Delsarte–Yudin and Cohn–Woo three-point bounds for 23 particles on the sphere S⁸ with the Riesz repulsion 1/r⁵

N = 23 classical particles lie on the unit sphere in ℝ⁹, and r is the chord between two. The energy E sums 1/r⁵ over all 253 pairs, and E₀ is its minimum.

Bounds are rounded outwards (lower ones down, upper ones up). The percentages that pairs and triples leave or close come from the printed bounds.

With t = x·y = 1 − r²/2, a pair has f(t) = 1/(2 − 2t)^(5/2). The zonal polynomials of S⁸ are P₁ = t, P₂ = (9t² − 1)/8, P₃ = (11t³ − 3t)/8, P₄ = (143t⁴ − 66t² + 3)/80, … By the addition theorem, each structure factor S_k = 1 + (2/23) Σ_pairs P_k(t) is a sum of squares. For h = Σ c_k P_k,
E = 264.5 c₀ − 11.5 h(1) + Σ_pairs (f − h) + 11.5 Σ_(k≥1) c_k S_k,
so E₀ ≥ 264.5 c₀ − 11.5 h(1) if h ≤ f and c₁, c₂, … ≥ 0.

Where should h touch f? The uniform moments are ⟨t^j⟩ = 0, 1/9, 0, 1/33, … If S₁ to S_m vanished, a particle's 22 partners would have Σ t^j = 23⟨t^j⟩ − 1 = −1, 14/9, −1, −10/33, … up to j = m. Rule m, the Gauss or Radau quadrature for these sums, puts w partners at each root t of a polynomial. As f's derivatives are nonnegative, its Hermite interpolant there is an h ≤ f. Each has c_k ≥ 0, and proves E₀ ≥ 11.5 Σ w f. The last column is the rule's own 1 + Σ w P_(m+1)(t), which no real configuration can make negative. All entries are calculated from the unrounded t and w.
m | polynomial | t (w) | f(t) | lower bound | S_(m+1)
1 | 22t + 1 | −1/22 (22) | 0.1582 | 40.02 | −1.7
2 | (t + 1)(189t − 5) | −1 (1.54), 0.026 (20.46) | 0.03125, 0.1890 | 45.02 | −0.74
3 | 117t² + 72t − 5 | −0.678 (3.22), 0.063 (18.78) | 0.04844, 0.2080 | 46.71 | 1.8
At m = 4, the rule has a root outside (−1, 1). Rule 3 has S₅ = 1.3, S₆ = 0.61, S₇ = 0.97, S₈ = 1.1, S₉ = 1.1, and nothing negative up to k = 16, so by duality those degrees add nothing.

For an explicit h of degree 3, round the nodes to −0.7, −0.7, 0.1, 0.1 (doubled where h is tangent). Calculated unrounded and shown to 4 decimals, f's divided differences are
order 0: 0.0469, 0.0469, 0.23, 0.23
order 1: 0.069, 0.2289, 0.639
order 2: 0.1999, 0.5126
order 3: 0.3909
h = 0.0469 + 0.069(t + 0.7) + 0.1999(t + 0.7)² + 0.3909(t + 0.7)²(t − 0.1)
= 0.174 + 0.4857t + 0.7081t² + 0.3909t³
= 0.2527 + 0.5923 P₁ + 0.6294 P₂ + 0.2843 P₃.
Here f − h = (t + 0.7)²(t − 0.1)² f⁽⁴⁾(ξ)/24 ≥ 0, h(1) = 1.7587 and E₀ ≥ 46.6.

Could real particles follow rule 3? Call its shells A, B. The polynomials ℓ_a = Σ ℓ_ak P_k that are 1 on shell a and 0 on the others are 0.085 − 1.3488 P₁, 0.915 + 1.3488 P₁. Sums of their products would be uniform averages, so a pair in shell c, at t, would carry 23 Σ ℓ_ak ℓ_bk P_k(t)/n_k − ℓ_a(1)δ_bc − ℓ_b(1)δ_ac triangles with the other sides a and b, where n_k = 1, 9 counts harmonics. The table uses the unrounded t and ℓ.
ab on c | Gram determinant | count
AA on A | −1.005 | −0.46
AB on A | 0.134 | 2.679
BB on A | 0.526 | 16.103
AA on B | 0.134 | 0.459
AB on B | 0.526 | 2.759
BB on B | 0.989 | 15.023
The count is negative for AA on A. About one particle, each of its B partners would see others at azimuthal cosines −0.685 (×2.759), 0.059 (×15.023), so (from the unrounded values) their structure factors on S⁷ would start 0, 0, 0.17, 1.72, 1.34, 0.56.

For three distinct particles x, y, z let u = x·y, v = x·z, p = y·z − uv and q = (1 − u²)(1 − v²). The zonal polynomials of the azimuths about x become Q₀ = 1, Q₁ = p, Q₂ = (8p² − q)/7, Q₃ = (10p³ − 3pq)/7, Q₄ = (40p⁴ − 20p²q + q²)/21, Q₅ = (56p⁵ − 40p³q + 5pq²)/21, … Averaged over triples, M_k[i, j] = 21⟨u^i v^j Q_k⟩ + ⟨u^(i+j) (1 − u²)^k⟩ is positive semidefinite, by the same addition theorem, and the Gram determinant requires q ≥ p². A semidefinite program adds this up to total degree D, and interval arithmetic verifies its bound.
D | moments | nearest shells t (w) with w > 0.06, uncertified | lower bound | seconds
6 | 22 | −1 (0.3), −0.62 (2.9), 0.02 (11.7), 0.12 (7.1) | 47.004 | 0.2
8 | 40 | −0.74 (2.2), −0.27 (2.8), 0.08 (16.5), 0.34 (0.4) | 47.678 | 0.5
10 | 66 | …, −0.71 (2), −0.49 (0.8), −0.06 (7.9), 0.12 (10.8), 0.32 (0.2) | 47.755 | 0.3
12 | 101 | …, −0.94 (0.1), −0.65 (2.8), −0.2 (0.4), −0.001 (12.4), 0.17 (6.2) | 47.786 | 3.3
14 | 146 | −1 (0.1), −0.65 (3), 0 (13.1), 0.18 (5.8) | 47.790 | 8.4
16 | 203 | −1 (0.1), −0.65 (3), 0 (13.1), 0.18 (5.8) | no gain | 9.9

The best of 1000 numerical descents has, numerically, 4 kinds of site (10 + 9 + 3 + 1). Its pairs lie at t = −0.724 (×9), −0.682 (×3), −0.667 (×15), −0.560 (×9), −0.099 (×9), −0.003 (×10), −0.0004 (×90), 0.002 (×30), 0.123 (×9), 0.154 (×18), 0.158 (×9), 0.167 (×30), 0.197 (×3), 0.233 (×9), where f = 0.04530, 0.04819, 0.04930, 0.05815, 0.1396, 0.1753, 0.1766, 0.1778, 0.2457, 0.2684, 0.2718, 0.2789, 0.3063, 0.3436 (at the unrounded t). Its verified energy gives 47.790 ≤ E₀ ≤ 47.919. Pairs alone leave 2.5% of the upper bound. Triples close 24.3% of that at D = 6, 80.1% at D = 8, 86.4% at D = 10, 89.0% at D = 12, 89.3% at D = 14 and 89.3% at D = 16, leaving 0.27%.

At D = 8 the gain over pairs (uncertified) falls to 45% without M₀, 26% without M₁ and 72% without M₂. It stays above 95% without any one of q ≥ p², M₃ and M₄. At D = 14, S₁ to S₅ are 0, 0.0036, 0.14, 1.7, 1.2 in the relaxed optimum (where 0 means under 10⁻⁴) and 4.1×10⁻⁵, 0.0030, 0.18, 1.6, 1.2 in the trial. On the trial, the certificate's slack comes from penalized triangles (68%), M₂ (21%), M₀ (7%) and smaller terms (4%). No pair's slack can exceed the gap, so interval bounds on it show that a ground state has every r ≥ 0.68.